Moment hierarchy for the spin-1 Heisenberg model on the Cairo pentagonal lattice, J = (1, −0.5)

Spins 1 sit on the infinite Cairo pentagonal lattice (the dual of the tiling 3².4.3.4). Its 2D cell has six sites (A1, A2, B1 to B4), and B2(0,−1) is B2 shifted by (0,−1) cells. Each cell's ten bonds form two symmetry classes:
class 1, J₁ = 1: A1–B1, A1–B2(0,−1), A1–B3, A1–B4, A2–B1(1,0), A2–B2, A2–B3, A2–B4(1,1) (making a connected net)
class 2, J₂ = −0.5: B1–B2, B3–B4(1,0) (making dimers)
H = Σ J Sᵢ·Sⱼ counts each bond once, with ħ = 1. Bound the ground-state energy per site, e.

Bounds and proved ranges are rounded outwards (lower ends down, upper ends up), and a tiny safety margin can shift even round values. Gaps and percentages come from the printed numbers.

Let c₁, c₂ be the means of ⟨S·S⟩ over each class. Then e = (4/3)c₁ − (1/6)c₂. Squares give a first bound. Their four-spin terms cancel by S×S = iS, and an unbonded pair is given its extreme S·S.
Let S be A1's spin, and L₁ the sum over B1, B2(0,−1), B3, B4. For U = −5S − L₁ + iS×L₁ and V = 5 + S·L₁,
  0 ≤ U†·U + V² = 75 + 27S·L₁ + 3L₁².
On average S·L₁ = 4c₁ and L₁² ≤ 20, so 108c₁ ≥ −135.
Multiplying by 1/81 gives e ≥ −1.66667 + R, with the remainder R = −0.16667 c₂ (rounded away from zero). Since c₂ ≤ 1, R ≥ −0.16667. So e ≥ −1.8334.

Any state bounds e from above. These repeat a unit along the given cell vectors, perhaps with commuting or disjoint gates on top, so that interval arithmetic can evaluate them on the infinite lattice.
optimized unit | repeated by | e ≤
six unentangled spins | (1,0) (0,1) | −1.5 + 10⁻⁶
six spins with 10 commuting gates exp(−iθSᶻSᶻ), one a bond, in local axes | (1,0) (0,1) | −1.7215
one 10-site and two 7-site clusters | (2,−2) (1,1) | −1.6709
one 9-site, one 8-site and one 7-site cluster joined by seven 3-site gates | (2,0) (1,−2) | −1.7510

The matrix ⟨P†Q⟩ over any list of operators is positive semidefinite in every state. A ground state averaged over symmetries keeps its energy, so entries can be equated under translations and 8 point operations, and many vanish or coincide by spin symmetries and time reversal. Optimizing over the remaining entries, or moments, is a semidefinite program, whose dual certificate is verified in interval arithmetic. Lists are centred on A1 and B1, with 1 included, and reach is the sum of an operator's sites' distances from the centre, in bonds. For example, with A1, B1, B3 as sites 0 to 2, the matrix's real part, summed over components, includes
P \ Q | S₀ | S₁ | S₂ | iS₀×S₁ | iS₀×S₂
S₀ | 2 | c₁ | c₁ | −c₁ | −c₁
S₁ | c₁ | 2 | ⟨S₁·S₂⟩ | c₁ | 0
S₂ | c₁ | ⟨S₁·S₂⟩ | 2 | 0 | c₁
iS₀×S₁ | −c₁ | c₁ | 0 | 4 − c₁ − ⟨(S₀·S₁)²⟩ | 2⟨S₁·S₂⟩ − Re⟨(S₀·S₁)(S₀·S₂)⟩
iS₀×S₂ | −c₁ | 0 | c₁ | 2⟨S₁·S₂⟩ − Re⟨(S₀·S₁)(S₀·S₂)⟩ | 4 − c₁ − ⟨(S₀·S₂)²⟩

rung | operators added (how many at each centre) | moments | e ≥ | relative gap to −1.7510 | uncertified c₁, c₂ | seconds
1 | Sᵢ to reach 1 (5+4) | 6 | −3.0001 | 71% | −2.00, 2.00 | <0.1
2 | Sᵢ to reach 4 (41+39) | 67 | −3.0001 | 71% | −2.00, 2.00 | <0.1
3 | Sᵢ·Sⱼ on bonds to reach 6 (32+31) | 146 | −3.0001 | 71% | −2.00, 2.00 | 0.1
4 | Sᵢ×Sⱼ on bonds to reach 6 (32+31) | 291 | −1.8443 | 5.3% | −1.27, 0.91 | 0.3
5 | rank-2 SᵢSⱼ on bonds to reach 6 (32+31) | 291 | −1.8443 | 5.3% | −1.27, 0.91 | 0.4
6 | products of spins two steps apart to reach 3 (66+51) | 827 | −1.7775 | 1.5% | −1.22, 0.89 | 1
7 | three-spin products to reach 3 (56+44) | 1339 | −1.7686 | 1.0% | −1.22, 0.89 | 2
8 | Sᵢ to reach 5 (61+59); Sᵢ×Sⱼ on bonds to reach 10 (88+84); products of spins two steps apart to reach 7 (318+303); three-spin products to reach 6 (152+144) | 6881 | −1.7647 | 0.78% | −1.21, 0.89 | 100
Rank 2 is the symmetric traceless part of the tensor product, and pairs two steps apart get all three products. Three-spin products live on connected triples, as Sᵢ(Sⱼ·Sₖ) and Sᵢ·(Sⱼ×Sₖ). The levels of a four-arm star require 4c₁ ≥ −5, but rungs 1, 2, 3, 4 and 5 have −8.00, −8.00, −8.00, −5.08 and −5.08. Rung 6 has −4.88.

Starting from rung 7's −1.7686, each group of operators is either dropped or extended by one shell, and the extensions' gains were used to choose rung 8:
operators | e ≥ if dropped | next reach (how many) | moments | e ≥ if extended
Sᵢ | −1.8085 | 5 (61+59) | 1577 | −1.7684
Sᵢ·Sⱼ on bonds | −1.7757 | 7 (52+49) | 1453 | −1.7685
Sᵢ×Sⱼ on bonds | −1.8375 | 7 (52+49) | 1566 | −1.7678
rank-2 SᵢSⱼ on bonds | −1.7686 | 7 (52+49) | 1680 | −1.7686
products of spins two steps apart | −1.7750 | 4 (114+108) | 1852 | −1.7671
three-spin products | −1.7775 | 5 (104+96) | 2394 | −1.7678
Dropping Sᵢ×Sⱼ on bonds costs most, 0.0689 or 391% of that rung's gap. Of the extensions that were run, that of products of spins two steps apart gains most, 0.0015 or 8.5% of that rung's gap. Adding products of spins two steps apart gained 0.0668 at first, but only 0.0064 of that is lost by dropping them now.

Rung 8 raises the −1.8334 worked out above to −1.7647, with a separate certificate that isn't printed. So −1.7647 ≤ e ≤ −1.7510, which is 0.2510 to 0.2647 below the unentangled state's −1.5. Quantum Monte Carlo on 864 sites at temperature 1/20 gives an uncertified −1.7576 ± 0.0003, 52% of the way from the lower bound to the upper. Minimizing and maximizing a mean under rung 7 and e ≤ −1.7510 bounds it too.
symmetry-averaged mean | rung 8, uncertified | best trial state | proved range
c₁ | −1.213 | −1.205 | −1.218 to −1.193
c₂ | 0.886 | 0.869 | 0.783 to 0.959
S·S on A1–B2 (2 steps) | −0.841 | not run | −0.970 to −0.695
S·S on A1–A2 (2 steps) | 0.809 | not run | 0.676 to 0.914
S·S on A1–B1(1,0) (3 steps) | −0.813 | not run | −0.977 to −0.619
S·S on A1–A1(1,0) (3 steps) | 0.737 | not run | 0.484 to 0.933
S·S on A1–B1(−1,0) (4 steps) | −0.788 | not run | not run

At other values of J₂, rung 7 and a state with commuting gates, its repeating unit and angles chosen afresh for each row, give these bounds, beside the rung's uncertified means:
J₂ | e ≥ | e ≤ | relative gap | c₁ | c₂ | S·S on A1–B2
−1.1 | −1.9500 | −1.9026 | 2.5% | −1.21 | 0.92 | −0.90
−0.9 | −1.8889 | −1.8419 | 2.6% | −1.21 | 0.91 | −0.89
−0.7 | −1.8284 | −1.7815 | 2.6% | −1.21 | 0.90 | −0.87
−0.3 | −1.7097 | −1.6619 | 2.9% | −1.22 | 0.88 | −0.83
−0.1 | −1.6520 | −1.6027 | 3.1% | −1.22 | 0.86 | −0.80
0.3 | −1.5428 | −1.4857 | 3.8% | −1.21 | 0.71 | −0.68